Extended Bose–Hubbard model on the square lattice at fixed chemical potential: moment bootstrap

Each site of the infinite square lattice holds any number of bosons, n = b†b. A site has 4 neighbours.
H = −Σ_⟨ij⟩ (b_i†b_j + h.c.) + (1/3) Σ_⟨ij⟩ n_i n_j + (5/2) Σ n_i(n_i − 1) − (5/2) Σ n_i.
Bound e, the lowest energy per site over all particle numbers.

Bounds and proved ranges are rounded outwards (lower ends down, upper ends up). Gaps come from the rounded bounds.

For a first lower bound, dropping (b_i − b_j)†(b_i − b_j) ≥ 0 and n_i n_j ≥ 0 from every bond leaves (5/2)n(n − 1) − (13/2)n on each site. For n = 0, 1, 2, … this convex function starts 0, −13/2, −8, −9/2, 4, so e ≥ −8.

Trial states give the upper bounds −4.218 from a mean-field product with ⟨n⟩ = 1.23 and |⟨b⟩| = 1.05; −4.281 from a product of clusters of 4 sites.

The bootstrap works with the moments of a large periodic lattice's ground state, which stays a ground state when averaged over the space group, complex conjugation and the global phase. Let 1 be a neighbour of site 0, and average over the choices. Then
e = −(5/2)⟨n⟩ + (5/2)⟨b†²b²⟩ − 4⟨b₀†b₁⟩ + (2/3)⟨n₀n₁⟩.
Minimizing this under constraints that the ground state obeys gives a lower bound. For any operators O, the matrix ⟨O†O′⟩ is positive (positivity), and ⟨[H, O]⟩ = 0 (stationarity). As no O can lower the energy, the matrix G(O, O′) = ½⟨O†[H, O′] + O′†[H, O]⟩ is positive too (stability). For example,
G(b, b) = (5/2)⟨n⟩ − 5⟨b†²b²⟩ + 4⟨b₀†b₁⟩ − (4/3)⟨n₀n₁⟩
G(b†, b†) = −5/2 + (53/6)⟨n⟩ + 5⟨b†²b²⟩ − 4⟨b₀†b₁⟩ + (4/3)⟨n₀n₁⟩
G(n, n) = 4⟨b₀†b₁⟩
G(b², b²) = −10⟨b†³b³⟩ + 8⟨b₀†²b₀b₁⟩ − (8/3)⟨b₀†²b₁†b₀²b₁⟩
G(b†b², b†b²) = −(5/2)⟨b†²b²⟩ − (25/2)⟨b†³b³⟩ − 5⟨b†⁴b⁴⟩ + 8⟨b₀†²b₀b₁⟩ − (4/3)⟨b₀†²b₁†b₀²b₁⟩ + 4⟨b₀†³b₀²b₁⟩ − (4/3)⟨b₀†³b₁†b₀³b₁⟩
G(b†², b†²) = (196/3)⟨n⟩ + 60⟨b†²b²⟩ + 10⟨b†³b³⟩ − 16⟨b₀†b₁⟩ + (32/3)⟨n₀n₁⟩ − 8⟨b₀†²b₀b₁⟩ + (8/3)⟨b₀†²b₁†b₀²b₁⟩
G(b, b†b²) = −(5/2)⟨b†²b²⟩ − 5⟨b†³b³⟩ + 4⟨b₀†²b₀b₁⟩ − (4/3)⟨b₀†²b₁†b₀²b₁⟩

The first rung is positivity for the operators 1, b₀², b₀³, and b, b† and n on site 0 and its 4 neighbours. Later rungs add stationarity and stability, which grow with the moments in use, and these groups of operators with their adjoints (not counting any that the first rung has):
hops (8 operators): b_i†b_j, n_j on bonds at site 0
far (40 operators): b within three steps
two-step (28 operators): b_i†b_k for two-step paths that contain site 0
cubics (42 operators): b_i, n_i b_i, n_i b_j, b_i†b_j² on the hops' bonds
pairs (17 operators): b_i², b_i b_j there
quartics (25 operators): b_i†²b_i², b_i†²b_i b_j, n_i n_j there
integers: ⟨O†(n₀ − m)(n₀ − m − 1)O′⟩ is positive, for m = 0…3 and O of degree 2 or less
Each dual certificate is checked in interval arithmetic. Its residual is controlled by a priori bounds ⟨b†ᵏbᵏ⟩ ≤ 2.3, 3.0, 3.2, 4.4, … for k = 1, 2, …, which follow from G(bᵏ, bᵏ) ≥ 0.

Each row keeps the earlier constraints. Where there was a choice, the first column shows the gap that each candidate would leave, and the best was taken. Gaps to −4.281 are relative to the size of the best trial state's hopping energy, which is 4.41.
gap if added | added | moments | largest matrix | e ≥ | gap | seconds (other candidates excluded)
– | first rung | 9 | 6 | −6.395 | 48% | 0.03
– | stationarity and stability | 21 | 6 | −6.395 | 48% | 0.04
hops 12%, far 48%, two-step 23%, cubics 18%, pairs 48%, quartics 39%, integers 38% | hops | 66 | 14 | −4.821 | 12% | 0.08
far 12%, two-step 9.0%, cubics 8.8%, pairs 10%, quartics 8.3%, integers 12% | quartics | 154 | 39 | −4.649 | 8.3% | 0.2
far 8.3%, two-step 5.8%, cubics 7.6%, pairs 8.3%, integers 8.1% | two-step | 204 | 67 | −4.536 | 5.8% | 0.2
far 5.5%, cubics 5.3%, pairs 5.6%, integers 5.8% | cubics | 445 | 67 | −4.513 | 5.3% | 1
far 4.1%, pairs 5.2%, integers 5.2% | far | 868 | 67 | −4.462 | 4.1% | 3
pairs 4.1%, integers 4.1% | integers | 878 | 67 | −4.461 | 4.1% | 4
– | pairs | 878 | 67 | −4.461 | 4.1% | 5
The last rung has 59 stationarity equations. Its gap is 6.8% without stability, 5.4% without cubics, 5.3% without two-step, 5.2% without far, 5.1% without hops, 4.7% without quartics and still 4.1% without any one of stationarity, integers or pairs.

Some optimal moments of the first and last rungs follow. They are uncertified, and quantities at an optimum use their unrounded values. Extremizing a moment on the last rung, with the energy held below the best trial state's, proves a range for it. A dash marks a first-rung moment that isn't in e, or a range that wasn't calculated.
moment | first rung | last rung | proved range
⟨n⟩ | 1.42 | 1.25 | 1.14 to 1.34
⟨b†²b²⟩ | 0.60 | 0.88 | 0.67 to 1.04
⟨b₀†b₁⟩ | 1.42 | 1.13 | 0.97 to 1.19
⟨n₀n₁⟩ | 2.019 | 1.472 | –
⟨b†³b³⟩ | – | 0.330 | –
At the last optimum, G(b, b†b²)² ≤ G(b, b) G(b†b², b†b²) reads 0.879² ≤ 1.27 × 2.15. The density is strictly between 1 and 2, which excludes a Mott insulator of integer filling. In all, −4.461 ≤ e ≤ −4.281. Fitted to the last rung's moments, the operator A ≈ b₀ + 0.56n₀b₀ − 0.4 Σ_j b_j + 0.029n₀ Σ_j b_j − 0.015 Σ_j n_j b_j has ⟨A†A⟩ = 0.0021 before rounding, against 1.3 for its first term alone, so its square is a nearly tight constraint.

With stationarity, stability, hops, quartics and two-step added, at other chemical potentials:
coefficient of Σ n | e ≥ | trial state's e | ⟨n⟩
0 | −1.92 | −1.71 | 0.56 to 0.97
−5/4 | −3.10 | −2.86 | 0.78 to 1.18
−15/4 | −6.24 | −5.96 | 1.21 to 1.59
−5 | −8.20 | −7.89 | 1.42 to 1.80